Casimir bounds for spins 1 on a triangulated polyhedron with 12 vertices

All 12 sites have spin s = 1. H = Σ J Sᵢ·Sⱼ over 30 bonds:
J = 1 on the path 1–2–…–12, 1–4, 1–7, 2–4, 2–5, 2–6, 2–7, 3–5, 4–7, 4–8, 5–8, 5–11, 6–10, 6–11, 6–12, 7–10, 8–10, 8–11, 9–11, 10–12
Bound E₀, the lowest of its 531,441 energies, by splitting H into solvable pieces.

Bounds are rounded outwards (lower ones down, upper ones up). Gaps, the slack and its shares come from the printed numbers.

If H is a sum of pieces, E₀ is at least the sum of their lowest eigenvalues. S(A) sums the spins on the sites A, so S(A)² = Σ s(s+1) + 2Σ Sᵢ·Sⱼ. Two such spins of sizes a and b, coupled to c (written a ⊗ b → c), have S(A)·S(B) = [c(c+1) − a(a+1) − b(b+1)]/2. Images are under the 8 symmetries generated by (1 3)(5 7)(10 11), (2 4)(6 8)(9 12) and (1 9 3 12)(2 10 4 11)(5 6 7 8).

Minimizing each bond, E₀ ≥ −30×1×(1 + 1) = −60. That would need S₂·S(1,3…7) = −6×2 = −12, below its minimum −7.

A star is a site with some of its neighbours. A linear program shares the couplings among stars:
  0.5 S₂·S(1,3…7) ≥ −0.5×1×(6 + 1) = −3.5; likewise S₄·S(1,2,3,5,7,8), S₁₀·S(6,7,8,9,11,12) and S₁₁·S(5,6,8,9,10,12)
  0.5 S₅·S(2,3,4,6,8,11) ≥ −0.5×1×(6 + 1) = −3.5; likewise S₆·S(2,5,7,10,11,12), S₇·S(1,2,4,6,8,10) and S₈·S(4,5,7,9,10,11)
  0.5 S₁·S(2,4,7) ≥ −0.5×1×(3 + 1) = −2; likewise S₃·S(2,4,5), S₉·S(8,10,11) and S₁₂·S(6,10,11)
Pairs in several pieces get their full J: 2×0.5 = 1 on 1–2, 1–7, 2–4, 2–5, 2–6, 5–6 (and pairs equivalent by symmetry). So E₀ ≥ −4×3.5 − 4×3.5 − 4×2 = −36. No weights do better: ⟨Sᵢ·Sⱼ⟩ = −1 on 1–2, 2–5, 2–6, 5–6; −2 on 1–7, 2–4 (and images) obeys all such inequalities at this energy. But it makes S(1,2,4,7)² = 8 + 2×(−4×1 − 2×2) = −8, below its minimum 0.

Adding triangles and tetrahedra:
  0.5 S₁·S(2,4,7) ≥ −0.5×1×(3 + 1) = −2; likewise S₃·S(2,4,5), S₉·S(8,10,11) and S₁₂·S(6,10,11)
  0.25 S(1,2,4,7)² ≥ 0; likewise S(2,3,4,5)², S(6,10,11,12)² and S(8,9,10,11)²
  0.25 S(2,5,6)² ≥ 0 [8 images]
Pairs in several pieces get their full J: 2×0.5 = 1 on 1–2, 1–7, 2–4, 2–5, 2–6, 5–6 (and pairs equivalent by symmetry). Subtract the squares' s(s+1) terms, 10×2 = 20. So E₀ ≥ −4×2 − 20 = −28. Bicliques such as S(2,4)·S(1,3,5,7) gain nothing.

S(A)², S(B)² and S(A)·S(B) commute, so mixed pieces are solvable too, bonded or not:
  0.15 S₂·S(1,3…7) + 0.025 S(1,3…7)² is least at 1 ⊗ 3 → 2: 0.15×(−4) + 0.025×12 = −0.3 [4 images]
  0.3 S₅·S(2,3,4,6,8,11) + 0.05 S(2,3,4,6,8,11)² is least at 1 ⊗ 3 → 2: 0.3×(−4) + 0.05×12 = −0.6 [4 images]
  −0.1 S₁·S(5,6,7,8,10) + 0.025 S(5,6,7,8,10)² is least at 1 ⊗ 2 → 3: −0.1×2 + 0.025×6 = −0.05 [4 images]
  −0.05 S₂·S(5,8,10,11) + 0.015 S(5,8,10,11)² is least at 1 ⊗ 1 → 2: −0.05×1 + 0.015×2 = −0.02 [8 images]
  0.7 S₁·S(2,4,7) + 0.16 S(2,4,7)² is least at 1 ⊗ 2 → 1: 0.7×(−3) + 0.16×6 = −1.14 [4 images]
  −0.26 S(2,6)·S(4,8) + 0.09 S(2,6)² + 0.09 S(4,8)² is least at 0 ⊗ 0 → 0: −0.26×0 + 0.09×0 + 0.09×0 = 0 [2 images]
  0.02 S(2,6)·S(5,7) + 0.03 S(2,6)² − 0.06 S(5,7)² is least at 1 ⊗ 2 → 1: 0.02×(−3) + 0.03×2 − 0.06×6 = −0.36 [4 images]
  −0.1 S₁·S₃ ≥ −0.1×1×1 = −0.1; likewise S₉·S₁₂
  −0.05 S₁·S₆ ≥ −0.05×1×1 = −0.05; likewise S₁·S₈, S₃·S₆, S₃·S₈, S₅·S₉, S₅·S₁₂, S₇·S₉ and S₇·S₁₂
Pairs in several pieces get their full J: 0.7 + 0.15 + 0.1 + 0.05 = 1 on 1–2; 2×0.05 − 0.1 = 0 on 1–3, 1–5; 0.1 + 0.05 − 0.05 − 0.1 = 0 on 1–6; 0.7 + 0.3 + 2×0.05 − 0.1 = 1 on 1–7; 0.1 − 0.1 = 0 on 1–10; 2×0.32 + 2×0.15 + 2×0.1 + 4×0.03 − 0.26 = 1 on 2–4; 0.32 + 0.3 + 0.15 + 0.1 + 2×0.05 + 2×0.03 + 0.02 − 0.05 = 1 on 2–5; 0.3 + 0.18 + 0.15 + 2×0.1 + 0.06 + 0.05 + 2×0.03 = 1 on 2–6; 2×0.1 + 2×0.05 + 2×0.03 − 2×0.05 − 0.26 = 0 on 2–8; 2×0.1 − 4×0.05 = 0 on 2–10; 2×0.3 + 6×0.05 + 2×0.03 + 2×0.02 = 1 on 5–6; 2×0.1 + 6×0.05 − 2×0.12 − 0.26 = 0 on 5–7 (and pairs equivalent by symmetry). Subtract the squares' s(s+1) terms, 5.18×2 = 10.36. So E₀ ≥ −4×0.3 − 4×0.6 − 4×0.05 − 8×0.02 − 4×1.14 − 4×0.36 − 2×0.1 − 8×0.05 − 10.36 = −20.92.

Any state's mean energy bounds E₀ from above. A collinear state with 2, 4, 6, 8, 10 down frustrates 1–7, 2–4, 2–6, 3–5, 4–8, 5–11, 6–10, 8–10, 9–11, 11–12 and gives −20×1 + 10×1 = −10. In a coupled state Sᵢ acts as gᵢS(A) (projection theorem), with g = 1 at first. Joining A to B adds the energy K times the product S(A)·S(B), where K = Σ J gᵢgⱼ over the bonds between them:
  Align S(1,3,6) to 3: g = 1/3.
  Align S(4,11) to 2: g = 1/2.
  Align S(7,9,12) to 3: g = 1/3.
  S(1,3,6) with S₂, 3 ⊗ 1 → 2: product (6 − 12 − 2)/2 = −4, K = 3×1×(1/3) = 1, energy −4; g scales by (12 − 4)/6 = 4/3 and −1/3.
  S(1,2,3,6) with S₈, 2 ⊗ 1 → 3: product (12 − 6 − 2)/2 = 2, K = 0, energy 0; g scales by (6 + 2)/12 = 2/3 and 1/3.
  S(1,2,3,6,8) with S(4,11), 3 ⊗ 2 → 3: product (12 − 12 − 6)/2 = −3, K = 3×1×(8/27)×(1/2) + 1×(−2/9)×(1/2) + 2×1×(1/3)×(1/2) = 2/3, energy −2; g scales by (12 − 3)/12 = 3/4 and 1/4.
  S(1,2,3,4,6,8,11) with S₅, 3 ⊗ 1 → 2: product (6 − 12 − 2)/2 = −4, K = 1×(−1/6) + 2×1×(2/9) + 2×1×(1/8) + 1×(1/4) = 7/9, energy −28/9; g scales by (12 − 4)/6 = 4/3 and −1/3.
  S(1…6,8,11) with S₁₀, 2 ⊗ 1 → 3: product (12 − 6 − 2)/2 = 2, K = 1×(8/27) + 1×(1/3) + 1×(1/6) = 43/54, energy 43/27; g scales by (6 + 2)/12 = 2/3 and 1/3.
  S(1…6,8,10,11) with S(7,9,12), 3 ⊗ 3 → 0: product (0 − 12 − 12)/2 = −12, K = 3×1×(16/81)×(1/3) + 1×(−4/27)×(1/3) + 3×1×(1/9)×(1/3) + 2×1×(2/9)×(1/3) + 3×1×(1/3)×(1/3) = 20/27, energy −80/9.
So E₀ ≤ −4 − 2 − 28/9 + 43/27 − 80/9 = −443/27, with S = 0.

method | certified E₀ | relative gap to −17.920
30 bonds | ≥ −60.000 | 235%
+ 472 stars | ≥ −36.000 | 101%
+ 28 triangles and tetrahedra | ≥ −28.000 | 56%
+ 81 bicliques | ≥ −28.000 | 56%
40 pieces as above | ≥ −20.920 | 17%
best mixed pieces found on pairs, ≤ 6 connected sites, stars or bicliques (0.1 s) | ≥ −20.385 | 14%
SDP, ⟨O†O⟩ ≥ 0 for O linear in the spins (15 moments, <0.1 s) | ≥ −25.915 | 45%
SDP, O quadratic (360 moments, 0.2 s) | ≥ −18.628 | 4.0%
collinear | ≤ −10.000 | 44%
coupled | ≤ −16.407 | 8.4%
matrix-product state (80 multiplets kept, S = 1, 1 s) | ≤ −17.920 | 0

Uncertified ⟨Sᵢ·Sⱼ⟩, averaged over images, in the matrix-product state (coupled state in brackets): −1.177 (−0.889) on 1–2, −0.320 (−0.840) on 1–7, 0.880 (0.333) on 2–4, −0.349 (0.079) on 2–5, −0.706 (−0.917) on 2–6, −0.842 (−0.892) on 5–6. The last split's slack, −17.92 + 20.92 = 3, divides among its pieces by how far their means in that state (from unrounded correlations) exceed their minima:
piece | mean | minimum | share with images
0.7 S₁·S(2,4,7) + 0.16 S(2,4,7)² | −0.854 | −1.14 | 38%
−0.05 S₂·S(5,8,10,11) + 0.015 S(5,8,10,11)² | 0.036 | −0.02 | 15%
−0.26 S(2,6)·S(4,8) + 0.09 S(2,6)² + 0.09 S(4,8)² | 0.18 | 0 | 12%
−0.1 S₁·S(5,6,7,8,10) + 0.025 S(5,6,7,8,10)² | 0.028 | −0.05 | 10%
0.3 S₅·S(2,3,4,6,8,11) + 0.05 S(2,3,4,6,8,11)² | −0.528 | −0.6 | 10%
0.02 S(2,6)·S(5,7) + 0.03 S(2,6)² − 0.06 S(5,7)² | −0.311 | −0.36 | 7%
0.15 S₂·S(1,3…7) + 0.025 S(1,3…7)² | −0.267 | −0.3 | 4%
−0.05 S₁·S₆ | −0.036 | −0.05 | 4%
−0.1 S₁·S₃ | −0.095 | −0.1 | <0.5%